13 + 2 + 4 unequal charges on the sphere S² with the logarithmic repulsion −ln r

19 classical particles lie on the unit sphere in ℝ³: 13 of kind A with charge q = 1, 2 of kind B with charge q = 2 and 4 of kind C with charge q = 3. A pair at chord distance r has the energy qq′ times −ln r. Enclose the lowest total energy E₀.

Bounds are rounded outwards (lower ones down, upper ones up). Unless stated otherwise, gaps come from the printed bounds, and shares of the gap are rounded so that they add up.

With t = x·y = 1 − r²/2, two unit charges have f(t) = −½ ln(2 − 2t). The zonal polynomials of S² are P₁ = t, P₂ = (3t² − 1)/2, P₃ = (5t³ − 3t)/2, P₄ = (35t⁴ − 30t² + 3)/8, … By the addition theorem, Σ_ij z_i z_j P_k(t_ij) ≥ 0 for any weights z.

First take z = q. Then any h = Σ c_k P_k ≤ f with c₁, c₂, … ≥ 0 gives E₀ ≥ [841c₀ − 57h(1)]/2, as Σq = 29 and Σq² = 57. That is the Delsarte–Yudin problem for M = 841/57 ≈ 14.754 equal particles. If their low multipoles vanished, a particle's partners would have Σ t^j = M⟨t^j⟩ − 1, with the uniform average ⟨t^j⟩, that is −1, 3.9181, −1, 1.9509, −1, 1.1078, … The best h of degree m touches f at the nodes t of their Gauss or Radau rule, with weights w, and proves 28.5 Σ w f. The table uses the unrounded t and w.
m | t (w) | f(t) | lower bound
1 | −0.073 (13.75) | −0.3817 | −149.7
2 | −1 (3.37), 0.229 (10.38) | −0.6931, −0.2167 | −130.8
3 | −0.622 (6.61), 0.436 (7.14) | −0.5884, −0.06009 | −123.15
4 | −1 (1.4), −0.389 (6.6), 0.515 (5.76) | −0.6931, −0.5108, 0.01476 | −121.26
5 | −0.840 (2.98), −0.228 (5.66), 0.546 (5.11) | −0.6514, −0.4491, 0.04807 | −120.78

A single h touches f at the same t for all pairs, whatever their charges. Instead give pairs of the kinds a and b their own h_ab = c_ab + Σ G_k[a, b] P_k ≤ f. If the matrices G_k are positive semidefinite, each multipole term T_k = ½ Σ_ij q_i q_j G_k[a_i, a_j] P_k(t_ij) is nonnegative, and E is a constant plus Σ_pairs qq′(f − h_ab) + Σ T_k. A certificate of degree 3, checked in interval arithmetic, is
h_AA = −0.24526 + 0.6399 P₁ + 0.2463 P₂ + 0.1045 P₃
h_AB = −0.24666 + 0.6236 P₁ + 0.2289 P₂ + 0.0835 P₃
h_AC = −0.24992 + 0.607 P₁ + 0.2104 P₂ + 0.0668 P₃
h_BB = −0.24967 + 0.6078 P₁ + 0.2129 P₂ + 0.0668 P₃
h_BC = −0.2541 + 0.5916 P₁ + 0.1956 P₂ + 0.0534 P₃
h_CC = −0.2593 + 0.5759 P₁ + 0.1798 P₂ + 0.0428 P₃
The G_k pass an exact positivity test, with determinants 3.4×10⁻⁹, 1.8×10⁻⁹, 7.7×10⁻¹⁰. The constant is qq′c_ab for each pair, less ½q² Σ_k G_k[a, a] for each particle:
E₀ ≥ 78 × (−0.24526) + 52 × (−0.24666) + 156 × (−0.24992) + 4 × (−0.24967) + 48 × (−0.2541) + 54 × (−0.2593) − 6.5 × 0.9907 − 4 × 0.8875 − 18 × 0.7985 = −122.50435.

Semidefinite programs give the best certificates. The middle columns are the dual optimum's nearest shell with at least 0.05 partners, as t (partners), and are uncertified.
degree | A around A | A around B | A around C | B around B | B around C | C around C | lower bound | seconds
1 | 0 (12) | −0.037 (13) | −0.077 (13) | −0.075 (1) | −0.117 (2) | −0.16 (3) | −149.4 | 0.1
2 | 0.331 (9.68) | 0.278 (9.77) | 0.22 (9.04) | 0.222 (1) | 0.161 (1.44) | 0.095 (2.67) | −130.4 | 0.2
3 | 0.566 (6.88) | 0.497 (5.69) | 0.416 (6.18) | 0.425 (1) | 0.339 (1.13) | 0.249 (1.97) | −122.50 | 0.2
5 | 0.735 (4.03) | 0.631 (3.62) | 0.5 (5.11) | 0.524 (1) | 0.394 (0.9) | 0.266 (1.78) | −119.542 | 0.4
7 | 0.76 (2.98) | 0.635 (4.85) | 0.552 (4.54) | 0.496 (1) | 0.396 (0.45) | 0.297 (1.78) | −119.174 | 0.5
12 | 0.76 (2.82) | 0.654 (3.5) | 0.557 (5.05) | −0.561 (0.63) | 0.425 (1.11) | 0.31 (0.6) | −119.1144 | 1.1
20 | 0.761 (2.67) | 0.653 (3.57) | 0.556 (5.37) | −0.558 (0.8) | 0.425 (1.08) | 0.31 (0.4) | −119.1141 | 1.7

The best of 800 numerical descents (point group C1) has its nearest pairs in these ranges (up to four in a row).
pairs | t (partners) | energy of all such pairs
A around A | 0.79 to 0.68 (2.77), 0.33 to 0.11 (2.77), 0.04 (0.15), −0.06 to −0.09 (0.31) | −20.11652
A around B | 0.68 to 0.59 (4.5), 0.14 to 0.08 (2.5), −0.11 (0.5), −0.23 (0.5) | −13.90710
A around C | 0.6 to 0.48 (4.75), 0.15 (0.25), 0.08 to −0.0005 (2.25), −0.07 to −0.11 (0.75) | −44.47443
B around B | −0.26 (1) | −1.84177
B around C | 0.46 to 0.4 (0.75), −0.06 (0.25), −0.17 to −0.23 (0.5), −0.65 (0.25) | −15.86558
C around C | 0.32 to 0.28 (1), −0.28 to −0.3 (1), −0.72 (0.5), −0.78 (0.5) | −22.86488
So −119.1141 ≤ E₀ ≤ −119.0702. Relative to the correlation energy (the 43.36 saved over random positions), the gap is 3.9% with a single h of degree 5, and with matrices 70% at degree 1, 26% at 2, 7.9% at 3, 1.1% at 5, 0.24% at 7, 0.10% at 12 and 0.10% at 20.

From unrounded values, the last gap comes from f − h on AC pairs (19%), T₈ (15%), f − h on AA pairs (11%), T₇ (9%) and other terms, each no larger (46% in all). In the degree-20 certificate, the top eigenvectors of G₁, G₂, …, times the charges, weight a C 2.79, 2.37, 1.79, 1.08, 0.28, −0.53 times as much as an A, against the charge ratio 3.